Bounds from concavity in the Kondo–Hubbard model on the ladder with unequal legs at n = 5/6

Spin-½ electrons move on an infinite one-dimensional lattice with sites A and B in each cell. Each site i also has a localized spin ½, labelled i′. Each cell's bonds, with the far end's cell offset in brackets, are of three types:
  α (one leg): A–A(1), with t = 1
  β (the other leg): B–B(1), with t = 0.8
  γ (rungs): A–B, with t = 0.5
Each site has three bonds.

  H = −Σ_bonds t T_ij + Σ_sites [U d_i + J_K S_i·S_i′],

with T_ij = Σ_σ (c†_iσ c_jσ + h.c.), n_i = n_i↑ + n_i↓, d_i = n_i↑ n_i↓ and S_i the spin at i. Here U = 10 and J_K = 6. There are n = 5/6 electrons per site, or 5/3 per cell, and e is the ground-state energy per site. What do energy bounds at other values of J_K prove about w = ⟨∂H/∂J_K⟩ per site, in any ground state at J_K = 6?

Bounds on e and w are rounded outwards (lower ones down, upper ones up). Gaps come from the printed numbers.

Here w = 0.5⟨S_i·S_i′ on A⟩ + 0.5⟨S_i·S_i′ on B⟩, averaged over equivalent terms. The ground state at J_K = 6 is a trial state at any other J_K, so e(J_K) ≤ e(6) + (J_K − 6)w. A lower bound at a larger J_K therefore limits w from below, and one at a smaller J_K from above.

Lower bounds come from Anderson's argument. In a symmetry-averaged state equivalent terms have equal means, so one cell of H − μ Σ n_i has the same mean as any cluster operator h with the same total coefficient for each type of term. That mean is at least the lowest level of h over all particle numbers, or the sum of these if several clusters share h. The coefficients are optimized on the sites A0 B0 A1 (I) and B0 B1 B2 (II), and then on A0 B0 A1 B1 A2, there with T_ij and S_i·S_j allowed on further pairs, in 10 s a point. Sites are named by position, so B1 is site B of cell 1. Upper bounds are from matrix-product states of bond dimension up to 56. The gap between the two is given relative to the energy that the upper bound gains over uncorrelated sites, filled at random so as to minimize just the on-site terms.

At J_K = 6, with sites numbered from 1 as listed, the coefficients on three sites, at μ = −3.21, round to
  h on I = −T_13 − 0.5 T_12 + 3.34 S_1·S_1′ + 2.66 S_3·S_3′ + 1.39 S_2·S_2′ + 5.25 d_1 + 4.75 d_3 + 2.35 d_2 + 1.78 n_1 + 1.43 n_3 + 0.63 n_2.
  h on II = −0.8(T_12 + T_23)/2 + 2.48(S_1·S_1′ + S_3·S_3′)/2 + 2.13 S_2·S_2′ + 4.52(d_1 + d_3)/2 + 3.13 d_2 + 1.43(n_1 + n_3)/2 + 1.15 n_2.
With 0, 1, 2, … electrons the lowest levels are about 0.00, −1.42, −1.854, −1.853, 2.17, 10.13, 20.03 on I; 0.00, −0.75, −0.943, −0.942, 2.93, 6.82, 12.81 on II. The proved minima give e ≥ [−1.8544 − 0.9432 − 3.21 × 5/3]/2 ≥ −4.074. A separate certificate, not shown, has less rounded coefficients, and its own minima over all particle numbers give −4.073.

At J_K = 12, the coefficients on three sites, at μ = −7.78, round to
  h on I = −T_13 − 0.5 T_12 + 6.52 S_1·S_1′ + 5.48 S_3·S_3′ + 2.99 S_2·S_2′ + 5.12 d_1 + 4.88 d_3 + 2.27 d_2 + 4.19 n_1 + 3.59 n_3 + 1.86 n_2.
  h on II = −0.8(T_12 + T_23)/2 + 5.06(S_1·S_1′ + S_3·S_3′)/2 + 3.95 S_2·S_2′ + 4.66(d_1 + d_3)/2 + 3.07 d_2 + 3.38(n_1 + n_3)/2 + 2.54 n_2.
The levels are about 0.00, −1.30, −1.704, −1.701, 4.67, 17.09, 31.55 on I; 0.00, −0.68, −0.881, −0.881, 5.01, 10.92, 19.57 on II. The proved minima give e ≥ [−1.7044 − 0.8813 − 7.78 × 5/3]/2 ≥ −7.777. A separate certificate with less rounded coefficients gives −7.776.

The table's other lower bounds, including all those on 5 sites, come from separate certificates that are not shown. Unless stated otherwise, what follows uses the better lower bound in each row.
J_K | lower bound, 3 sites | lower bound, 5 sites | upper bound | uncorrelated sites | gap
0 | −0.809 | −0.687 | – | – | –
1.5 | −1.379 | −1.312 | – | – | –
3 | −2.255 | −2.202 | −2.136 | −1.875 | 25%
4.5 | −3.159 | −3.114 | – | – | –
6 | −4.073 | −4.034 | −3.981 | −3.750 | 23%
9 | −5.919 | −5.888 | – | – | –
12 | −7.776 | −7.750 | −7.708 | −7.500 | 20%
18 | −11.504 | −11.485 | – | – | –
24 | −15.242 | −15.227 | – | – | –

The chords from J_K = 6 are:
  to 0: w ≤ (−3.981 + 0.687)/6 ≤ −0.549
  to 1.5: w ≤ (−3.981 + 1.312)/4.5 ≤ −0.593
  to 3: w ≤ (−3.981 + 2.202)/3 ≤ −0.593
  to 4.5: w ≤ (−3.981 + 3.114)/1.5 ≤ −0.578
  to 9: w ≥ (−5.888 + 3.981)/3 ≥ −0.636
  to 12: w ≥ (−7.750 + 3.981)/6 ≥ −0.629
  to 18: w ≥ (−11.485 + 3.981)/12 ≥ −0.626
  to 24: w ≥ (−15.227 + 3.981)/18 ≥ −0.625
So −0.625 ≤ w ≤ −0.593, from J_K = 24 and 1.5. The trial state has −0.619 (uncertified). With three sites the range is −0.626 to −0.578. The short chord to 9 is not the best, and over so small a step the gap 0.053 amounts to 0.018 in w.

At J_K = 3 the best chords go to 18 and 1.5: w ≥ (−11.485 + 2.136)/15 ≥ −0.624 and w ≤ (−2.136 + 1.312)/1.5 ≤ −0.549, against −0.609 in the trial state.
At J_K = 12 the best chords go to 24 and 4.5: w ≥ (−15.227 + 7.708)/12 ≥ −0.627 and w ≤ (−7.708 + 3.114)/7.5 ≤ −0.612, against −0.623 in the trial state.
These two ranges overlap, so they do not prove that w changes at all. Concavity also fills in the table: e(7.5) is at least the average of −4.034 and −5.888, so at least −4.961, and at most −3.981 + 1.5 × (−0.593) ≤ −4.870.